The size of the ground state of the smeared Cornell potential for bottom–charm mesons, from energies alone

In the continuum in three dimensions, H = −0.4∇² + V(r), in GeV and GeV⁻¹, for a reduced mass of 1.25, with V(r) = −0.6 erf(2r)/r + 0.18r. Without its wavefunction, bound the ground state's kinetic energy ⟨T⟩, ⟨r²⟩, ⟨1/r⟩, the density at the origin, and the polarizability α, defined by the second-order shift −½αF² under a potential Fz. Each gap is relative to the middle of its interval.

Bounds are rounded outwards (lower ones down, upper ones up), and the least transition energy Δ is rounded down. Gaps and other percentages come from the printed numbers.

Validated node counts give 0.1174346 < E < 0.1174347 for the ground state, and put the lowest p level above 0.5331846. So every dipole transition costs at least Δ = 0.415749. The Thomas–Reiche–Kuhn sum Σ(Eₙ − E)|⟨n|z|0⟩|² = 0.4 then gives ⟨r²⟩ ≤ 1.2/Δ ≤ 2.8864 and ⟨T⟩ ≥ 3Δ/4 ≥ 0.31181 (Bertlmann–Martin).

For any f, the ground-state energy E(δ) of H + δf is concave in δ, with slope ⟨f⟩ at 0. So ⟨f⟩ lies between (E(δ) − E)/δ and (E − E(−δ))/δ, which need only lower bounds on E(±δ) and the upper bound on E. A numerical wavefunction was used to choose the size of δ, but any δ gives valid bounds.

For f = T, which changes the mass:
δ | E(δ) above | lower | E(−δ) above | upper | gap
0.1 | 0.15029 | 0.328 | 0.08119 | 0.363 | 10%
0.02 | 0.1242560 | 0.3410 | 0.1104789 | 0.3478 | 2.0%
0.004 | 0.1188095 | 0.3437 | 0.1160544 | 0.3451 | 0.41%

For f = r², H − δf is unbounded below, which gives no upper bound:
δ | E(δ) above | lower
0.02 | 0.16878 | 2.56
0.004 | 0.1283337 | 2.724
0.0008 | 0.1196450 | 2.762

For f = 1/r:
δ | E(δ) above | lower | E(−δ) above | upper | gap
0.05 | 0.161826 | 0.887 | 0.071480 | 0.920 | 3.7%
0.01 | 0.1264363 | 0.9001 | 0.1083705 | 0.9065 | 0.71%
0.002 | 0.1192399 | 0.9026 | 0.1156268 | 0.9040 | 0.15%

For f = V′ = 0.18 + 0.6 erf(2r)/r² − 2.4e^(−4r²)/(√π r):
δ | E(δ) above | lower | E(−δ) above | upper | gap
0.05 | 0.1464622 | 0.5805 | 0.0879503 | 0.5897 | 1.6%
0.01 | 0.1232768 | 0.5842 | 0.1115742 | 0.5861 | 0.32%
0.002 | 0.1186045 | 0.58490 | 0.1162640 | 0.58535 | 0.077%

From ⟨T⟩ ≤ 0.3451, Heisenberg's inequality gives ⟨r²⟩ ≥ 0.9/⟨T⟩ ≥ 2.6079, and its Coulomb version gives ⟨1/r⟩ ≤ √(⟨T⟩/0.4) ≤ 0.92885. The first is exact for a Gaussian and the second for an exponential. At the uncertified true values, ⟨T⟩ ≈ 0.34438, ⟨r²⟩ ≈ 2.7730 and ⟨1/r⟩ ≈ 0.90328, these two inequalities miss by 5.8% and 2.7%, while the sum rule misses ⟨r²⟩ by 4.1% and ⟨T⟩ by 9.5%.

Altogether 2.762 ≤ ⟨r²⟩ ≤ 2.8864. Since α = 2Σ|⟨n|z|0⟩|²/(Eₙ − E), Cauchy–Schwarz with the sum rule gives α ≥ ⟨r²⟩²/1.8 ≥ 4.23 (Kirkwood), and replacing each denominator by Δ gives α ≤ 2⟨r²⟩/(3Δ) ≤ 4.63. By Schwinger's identity, |ψ(0)|² = ⟨V′⟩/(1.6π) is between 0.116362 and 0.116452.

The same steps for other parameters, each with its own small δ:
- V = −0.6 erf(0.5r)/r + 0.18r has Δ = 0.28717 and 0.2153 ≤ ⟨T⟩ ≤ 0.2196, so 4.098 ≤ ⟨r²⟩ ≤ 4.179, which miss the uncertified 4.1504 by 1.3% and 0.69%. Concavity gives ⟨r²⟩ ≥ 4.144, so 9.54 ≤ α ≤ 9.71.